Weighted clusters for a compass–Heisenberg-type model on the maple-leaf lattice, K = (1, 1, 1), J = −0.2

Spins 1/2 with Pauli matrices σ = (X, Y, Z) sit on the infinite maple-leaf lattice (3⁴.6). Its 2D cell has six sites (A1 to A6), and A4(0,−1) is A4 shifted by (0,−1) cells. Each cell's 15 bonds form three symmetry classes:
class 1, K₁ = 1: x-bonds A1–A2, A1–A6, A2–A6; y-bonds A3–A4, A3–A5, A4–A5 (making triangles)
class 2, K₂ = 1: z-bonds A1–A4(0,−1), A2–A3, A5–A6(−1,0) (making dimers)
class 3, K₃ = 1: x-bonds A1–A3(0,−1), A2–A5, A4–A6(−1,0); y-bonds A1–A5(1,0), A2–A4(0,−1), A3–A6 (making hexagons)
H = Σ K σᵞᵢσᵞⱼ + J Σ σᵢ·σⱼ counts each bond once, with J = −0.2. Here γ is the bond's own axis. Bound the ground-state energy per site, e.

Bounds are rounded outwards (lower ones down, upper ones up). Unless stated otherwise, gaps and percentages come from the printed numbers.

Let k₁, k₂, k₃ be the means of ⟨σᵞσᵞ⟩ over each class and c₁, c₂, c₃ those of ⟨σ·σ⟩ over each class. Then e = k₁ + 0.5 k₂ + k₃ − 0.2 c₁ − 0.1 c₂ − 0.2 c₃. A symmetry that permutes the bonds' axes permutes X, Y and Z with them, by a rotation that includes time reversal if the permutation is odd. One bond is diagonal in Bell states, with levels −0.4, −1.2, 0.8, 0.8. Term by term, e ≥ −(5/2) × 1.2 = −3.0000.

Any state bounds e from above. These repeat a unit along the given cell vectors, perhaps with commuting or disjoint gates on top, so that interval arithmetic can evaluate them on the infinite lattice.
optimized unit | repeated by | e ≤
twelve unentangled spins | (1,2) (1,0) | −0.6766
twelve spins with 30 commuting gates exp(−iθSᶻSᶻ), one a bond, in local axes | (1,2) (1,0) | −0.8571
one 13-site and one 11-site cluster | (2,0) (0,2) | −0.8361
one 14-site and one 10-site cluster joined by six 4-site gates | (2,0) (1,2) | −0.8831

For Anderson's cluster bound, spread one cell's total couplings, 6 for k₁, 3 for k₂, 6 for k₃, −1.2 for c₁, −0.6 for c₂ and −1.2 for c₃, over the matching terms in a cluster, to make an operator W. Averaged over its symmetry copies, ⟨W⟩ = 6e in the ground state, so e ≥ λ/6 for its lowest eigenvalue λ. The weights can be tuned, and other terms added with weights that cancel over equivalent places, since neither changes that average. These are six of 49 clusters tried with tuned weights, each the best trade-off of bound and simplicity in its size range, except II, picked as a weaker contrast:
I, A1 with four of its five neighbours: A1, A5(1,0), A6, A2, A3(0,−1)
II, a class-1 triangle with three of its six neighbours: A1, A2, A6, A3, A4(0,−1), A5(1,0)
III, A1 with its five neighbours and one further site: A1, A5(1,0), A6, A2, A4(0,−1), A3(0,−1), A2(1,0)
IV, a class-1 triangle with its six neighbours: A1, A2, A6, A3, A4(0,−1), A5(1,0), A5, A3(0,−1), A4(1,0)
V, a class-3 hexagon with five of its twelve neighbours: A1, A3(0,−1), A6(0,−1), A4(1,−1), A2(1,0), A5(1,0), A6, A3(1,0), A4(1,0), A4(0,−1), A2
VI, a class-3 hexagon with six of its twelve neighbours: A1, A3(0,−1), A6(0,−1), A4(1,−1), A2(1,0), A5(1,0), A6, A3(1,0), A4(1,0), A4(0,−1), A2, A2(0,−1)

The table has certified lower bounds on e, with the number of free weights in brackets. The gap is from a row's best bound to the best trial state's energy, relative to that energy's magnitude, 0.8831.
cluster | sites | bonds by class | equal weights | tuned weights | added pair terms | added four-site terms | gap | seconds
I | 5 | 3+1+2 | −1.4595 | −1.1979 (6) | −1.1887 (14) | none free | 35% | 0.1
II | 6 | 3+3+3 | −1.3113 | none free | −1.3109 (1) | none free | 48% | 0.2
III | 7 | 4+2+4 | −1.2606 | −1.0792 (14) | −1.0329 (40) | not run | 17% | 0.8
IV | 9 | 6+3+6 | −1.1939 | −1.0337 (4) | −1.0319 (10) | not run | 17% | 0.5
V | 11 | 7+3+8 | −1.1537 | −1.0134 (30) | −0.9908 (133) | not run | 12% | 26
VI | 12 | 8+4+8 | −1.1610 | −1.0083 (34) | not run | not run | 14% | 7
On V, tuned weights close 52% of the gap from −1.1537 and added pair terms 8.4%. The 5 sites of I beat the 6 of II by 0.1222.

Number the sites of IV from 1 to 9. Each row's terms share its weight evenly.
for | terms | equal weight | mean in a ground state of that W | tuned weight
k₁ | 1–2, 1–3, 2–3 | 3 | −0.260 | 5.56
k₁ | 4–7, 5–8, 6–9 | 3 | −0.825 | 0.44
k₂ | 1–5, 2–4, 3–6 | 3 | −0.125 | 3
k₃ | 1–6, 2–5, 3–4 | 3 | −0.718 | 3.5
k₃ | 1–8, 2–7, 3–9 | 3 | −0.475 | 2.5
c₁ | 1–2, 1–3, 2–3 | −0.6 | 0.516 | −0.82
c₁ | 4–7, 5–8, 6–9 | −0.6 | −0.023 | −0.38
c₂ | 1–5, 2–4, 3–6 | −0.6 | −1.063 | −0.6
c₃ | 1–6, 2–5, 3–4 | −0.6 | −0.058 | −0.53
c₃ | 1–8, 2–7, 3–9 | −0.6 | 0.553 | −0.67
Equal weights let k₁ be −0.825 on 4–7 but −0.260 on the equivalent 1–2. Tuning gives these two terms the weights 0.15 and 1.9, and both means become −0.282 in a mixture of the tuned W's lowest states. With these rounded weights, interval Cholesky factorization proves W ≥ −6.2033, so e ≥ −1.0339. The table's −1.0337 comes from a separate certificate, with the weights tuned to seven decimals.

That optimum still tells apart operators that the lattice makes equivalent. Added terms equalize the sets (a), (b) and (c) in turn, each the best of up to four tried, using three of the six further free weights.
set | added terms | mean just before its turn | weight
(a) | Z₁Z₆, Z₂Z₅, Z₃Z₄ | 0.397 | 0.74
(a) | Z₁Z₈, Z₂Z₇, Z₃Z₉ | 0.377 | −0.74
(b) | Y₁Y₂, Y₁Y₃, Y₂Y₃ | 0.228 | −0.17
(b) | X₄X₇, X₅X₈, X₆X₉ | 0.266 | 0.17
(c) | X₁X₉, X₂X₈, X₃X₇ | 0.268 | 0.16
(c) | Y₁Y₉, Y₂Y₈, Y₃Y₇ | 0.242 | −0.16
The ten earlier weights are now 5.6, 0.4, 3, 4.09, 1.91, −0.69, −0.51, −0.6, −0.86, −0.34. With this rounding, W ≥ −6.1915, so e ≥ −1.0320, a gain of 0.0019. With unrounded weights, the three steps bring 49.3%, 30.5% and 20.2% of the gain. The table's −1.0319 comes from a separate certificate, with all ten free weights tuned to seven decimals.

The best lower bound is the table's entry for V with added pair terms, whose certificate isn't printed. So −0.9908 ≤ e ≤ −0.8831, which is 0.2065 to 0.3142 below the unentangled state's −0.6766. Diagonalizing 12 sites with periods (1,2) (1,0) gives an uncertified −0.9258.
uncertified mean | optimum of cluster V | best trial state | difference × coefficient in e
k₁ | −0.2933 | −0.2754 | 0.0179
k₂ | −0.3010 | −0.2157 | 0.0427
k₃ | −0.5358 | −0.5006 | 0.0352
c₁ | 0.0463 | 0.1176 | −0.0143
c₂ | −0.3444 | −0.5633 | 0.0219
c₃ | 0.1812 | 0.1606 | 0.0041
The last column adds up to 0.1075, which differs from cluster V's gap of 0.1077 owing to rounding.

Retuning cluster V, without added terms, at other values of J gives these bounds, beside some of its uncertified means:
J | e ≥ | c₁ | c₂ | c₃
−0.8 | −1.7584 | 0.89 | 0.71 | 0.86
−0.6 | −1.3679 | 0.77 | 0.47 | 0.74
−0.4 | −1.1043 | 0.44 | −0.11 | 0.43
0 | −1.0838 | −0.29 | −0.46 | −0.56
0.2 | −1.4435 | −0.65 | −0.06 | −1.36
0.6 | −2.3120 | −0.73 | −0.08 | −1.47
Used as a trial state at another J, the original ground state has energy e + (c₁ + 0.5 c₂ + c₃)(J + 0.2), which can't be below that row's bound. Since e ≤ −0.8831, J = 0 gives c₁ + 0.5 c₂ + c₃ ≥ (−1.0838 + 0.8831)/0.2 ≥ −1.004 and J = −0.4 gives c₁ + 0.5 c₂ + c₃ ≤ (−1.1043 + 0.8831)/(−0.2) ≤ 1.106.